Exact dimer ground states of a spin-½ chain with two dimers per cell

Each cell n ∈ ℤ has spins aₙ, bₙ, cₙ and dₙ of length ½ (ħ = 1), in that order. With Tₙ = aₙ + bₙ and Uₙ = cₙ + dₙ,

H = D + λV, D = Σₙ [0.5 Tₙ² + 0.5 Uₙ²], V = Σₙ [bₙ₊₁·Uₙ + 2 cₙ₊₁·Uₙ].

Singlets on these dimers have energy 0. Bracket the range −λ₋ ≤ λ ≤ λ₊ in which no state is lower.

Bounds are rounded outwards (lower ones down, upper ones up), but values after ≈ are rounded to the nearest. Percentages come from the printed bounds.

If C is a spin, or a sum of spins, outside a dimer of total spin T, and has length at most ℓ, then −r T²/2 ≤ C·T ≤ ℓ T²/2, with r = 1 for ℓ = ½ and ℓ + 1 otherwise, the triplet being the worst case. H ≥ 0 as long as each dimer's term in D pays for its terms in λV.

For λ > 0, the terms of V, grouped by dimer, obey (bₙ₊₁ + cₙ₊₁)·Uₙ + cₙ₊₁·Uₙ ≥ −(2 + 1) Uₙ²/2, so λ₊ ≥ 1/3. H is also the sum of the translates of

0.5 T₂² + 0.5 U₁² + λ[b₂·U₁ + 2 c₂·U₁],

which on c₁…c₂ first turns negative at |λ| = 0.4518 for total spin ½ and 1.1059 for 3/2 (and no sooner for any other), so λ₊ ≥ 0.451.

Any state with ⟨λV⟩ < 0 wins once |λ| > ⟨D⟩/|⟨V⟩|. Trial states that gained little or nothing are left out. As a product state that repeats every cell, couple a₁ with b₁ to a singlet, so that ⟨a₁·b₁⟩ = −3/4; likewise d₁ with c₂. Per cell this has ⟨D⟩ = 3/4 and ⟨V⟩ = −3/2, so λ₊ ≤ 1/2. Matrix-product states of bond dimension χ give λ₊ ≤ 0.8531/1.7754 ≤ 0.4806 (χ = 4), 0.8022/1.7216 ≤ 0.466 (χ = 8) and 0.7863/1.6902 ≤ 0.4653 (χ = 16). Sharing each term among its copies in a cluster, equally or optimally, gives these lower bounds on λ₊:

best cluster tried of each length | equal shares | optimized | short of 0.4653 by | time
c₁…c₂ | 0.451 | 0.451 | 3.1% | 0.02 s
b₁…c₂ | 0.451 | 0.451 | 3.1% | 0.02 s
a₁…c₂ | 0.419 | 0.451 | 3.1% | 0.03 s
c₁…b₃ | 0.369 | 0.454 | 2.4% | 0.06 s
c₁…c₃ | 0.451 | 0.4589 | 1.4% | 0.09 s
b₁…c₃ | 0.451 | 0.4589 | 1.4% | 0.2 s
a₁…c₃ | 0.433 | 0.4589 | 1.4% | 0.6 s
c₁…b₄ | 0.399 | 0.4600 | 1.1% | 4 s

So 0.46 ≤ λ₊ ≤ 0.4653. The lower bound comes from the row c₁…b₄, and the upper from the state with χ = 16, by separate certificates that are not printed.

For λ < 0, the terms of −V, grouped by dimer, obey −(bₙ₊₁ + cₙ₊₁)·Uₙ − cₙ₊₁·Uₙ ≥ −(1 + 1/2) Uₙ²/2, so λ₋ ≥ 2/3. H is also the sum of the translates of

0.5 T₂² + 0.5 U₁² + λ[b₂·U₁ + 2 c₂·U₁],

which on c₁…c₂ first turns negative at |λ| = 6.9658 for total spin ½, 0.8087 for 3/2 and 1.3333 for 5/2, so λ₋ ≥ 0.808.

As a product state that repeats every cell, couple d₁ + b₂ (spin 1) with a₂ to total spin ½, pointing up, so that, for example, ⟨d₁·a₂⟩ = −1/2, ⟨dᶻ₁⟩ = 1/3 and ⟨aᶻ₂⟩ = −1/6; point c₁ up. Per cell this has ⟨D⟩ = 7/6 and ⟨V⟩ = 5/4, so λ₋ ≤ 14/15 ≈ 0.9333. The best state of a finite run, with singlets elsewhere, gives λ₋ ≤ 0.8917 on c₁…d₃ (total spin 1) and 0.8876 on c₁…b₄ (1). Matrix-product states give λ₋ ≤ 1.1323/1.3813 ≤ 0.8198 (χ = 4) and 1.1027/1.3509 ≤ 0.8163 (χ = 8). Clusters give these lower bounds on λ₋:

best cluster tried of each length | equal shares | optimized | short of 0.8163 by | time
c₁…c₂ | 0.8086 | 0.8086 | 0.94% | 0.02 s
b₁…c₂ | 0.8086 | 0.8086 | 0.94% | 0.02 s
a₁…c₂ | 0.757 | 0.8086 | 0.94% | 0.03 s
c₁…b₃ | 0.577 | 0.8105 | 0.71% | 0.05 s
c₁…c₃ | 0.8086 | 0.8130 | 0.40% | 0.09 s
b₁…c₃ | 0.8086 | 0.8130 | 0.40% | 0.2 s
a₁…c₃ | 0.777 | 0.8130 | 0.40% | 0.7 s
c₁…b₄ | 0.651 | 0.8135 | 0.34% | 4 s

So 0.8135 ≤ λ₋ ≤ 0.8163. The lower bound comes from the row c₁…b₄, and the upper from the state with χ = 8, by separate certificates that are not printed.